Anticommutation bounds for Ising bonds with mixed axes on a trivalent cage of 2 triangles, 2 quadrilaterals, 2 pentagons and 1 hexagon

With Pauli matrices X, Y, Z on 10 sites, H is the sum of
XᵢXⱼ on i–j = 2–3, 3–4
ZᵢZⱼ on i–j = 1–9, 3–5, 5–6, 6–10
3YᵢYⱼ on i–j = 1–2, 1–8, 2–7, 4–5, 4–10, 6–7, 7–8, 8–9, 9–10
Bound its lowest eigenvalue E₀.

Bounds, including those on the stars' eigenvalues, are rounded outwards (lower ones down, upper ones up). Percentages come from the printed bounds.

The 15 terms alone give E₀ ≥ −6×1 − 9×3 = −33. If strings P anticommute in pairs, (Σ cP)² = Σ c². Split H into such groups, and add up their minima:
  X₂X₃ + 3Y₂Y₇ ≥ −√10
  X₃X₄ + Z₃Z₅ + 3Y₄Y₅ ≥ −√11
  Z₁Z₉ + 3Y₁Y₈ ≥ −√10
  Z₅Z₆ + 3Y₆Y₇ ≥ −√10
  Z₆Z₁₀ + 3Y₉Y₁₀ ≥ −√10
  the 4 terms left, one by one, ≥ −12
So E₀ ≥ −4×√10 − √11 − 4×3 ≥ −27.966.

Halving some terms between two groups does better:
  0.5X₂X₃ + 3Y₁Y₂ ≥ −√9.25
  0.5X₂X₃ + 3Y₂Y₇ ≥ −√9.25
  X₃X₄ + Z₃Z₅ + 3Y₄Y₅ ≥ −√11
  0.5Z₁Z₉ + 3Y₁Y₈ ≥ −√9.25
  0.5Z₁Z₉ + 3Y₈Y₉ ≥ −√9.25
  Z₅Z₆ + 3Y₆Y₇ ≥ −√10
  0.5Z₆Z₁₀ + 3Y₄Y₁₀ ≥ −√9.25
  0.5Z₆Z₁₀ + 3Y₉Y₁₀ ≥ −√9.25
  3Y₇Y₈ ≥ −3
So E₀ ≥ −6×√9.25 − √11 − √10 − 3 ≥ −27.728.

Or split H into stars, each with half of each of one site's bonds. Their lowest eigenvalues are at least −3.042 for {1,2,4,9,10}, −1.119 for {3}, −1.803 for {5,6} and −4.5 for {7,8}, so E₀ ≥ −28.935.

From above, take a stabilizer state with Y₁Y₂ = Y₁Y₈ = Y₂Y₇ = Y₄Y₅ = Y₄Y₁₀ = Y₆Y₇ = Y₈Y₉ = Y₉Y₁₀ = −1. Then Y₇Y₈ = Y₁Y₂·Y₁Y₈·Y₂Y₇ = −1. The other 6 terms average 0, as each anticommutes with one of these (X₂X₃ with Y₁Y₂, X₃X₄ with Y₄Y₅, Z₁Z₉ with Y₁Y₂, Z₃Z₅ with Y₄Y₅, Z₅Z₆ with Y₄Y₅, Z₆Z₁₀ with Y₄Y₁₀). So E₀ ≤ −9×3 = −27.

Diagonalization certifies −27.51105 ≤ E₀ ≤ −27.51104. Relative to that upper bound, the groups are 0.79% off, the stars 5.2% and the stabilizer state 1.9%. A moment bound minimizes ⟨H⟩ requiring only ⟨O†O⟩ ≥ 0, for O in the span of 1 and:
  the 30 single Paulis (51 moments after symmetry): no gain over −33
  the 15 terms, knowing only which anticommute (Lovász): E₀ ≥ −27.706, 0.71% off
  the terms, with their true products (101 moments): E₀ ≥ −27.693, 0.66% off
  + all strings on a site or bond (322 moments, 0.1 s): E₀ ≥ −27.545, 0.12% off
  + products of touching terms (541 moments, 0.2 s): E₀ ≥ −27.5118, 0.0028% off
  + products of any two terms (1244 moments, 1 s): E₀ ≥ −27.5111, <0.001% off

Uncertified means of each type of term:
term | Lovász | last relaxation | a ground state
XX | −0.189 | −0.161 | −0.161
ZZ | −0.251 | −0.174 | −0.174
YY | −0.975 | −0.981 | −0.981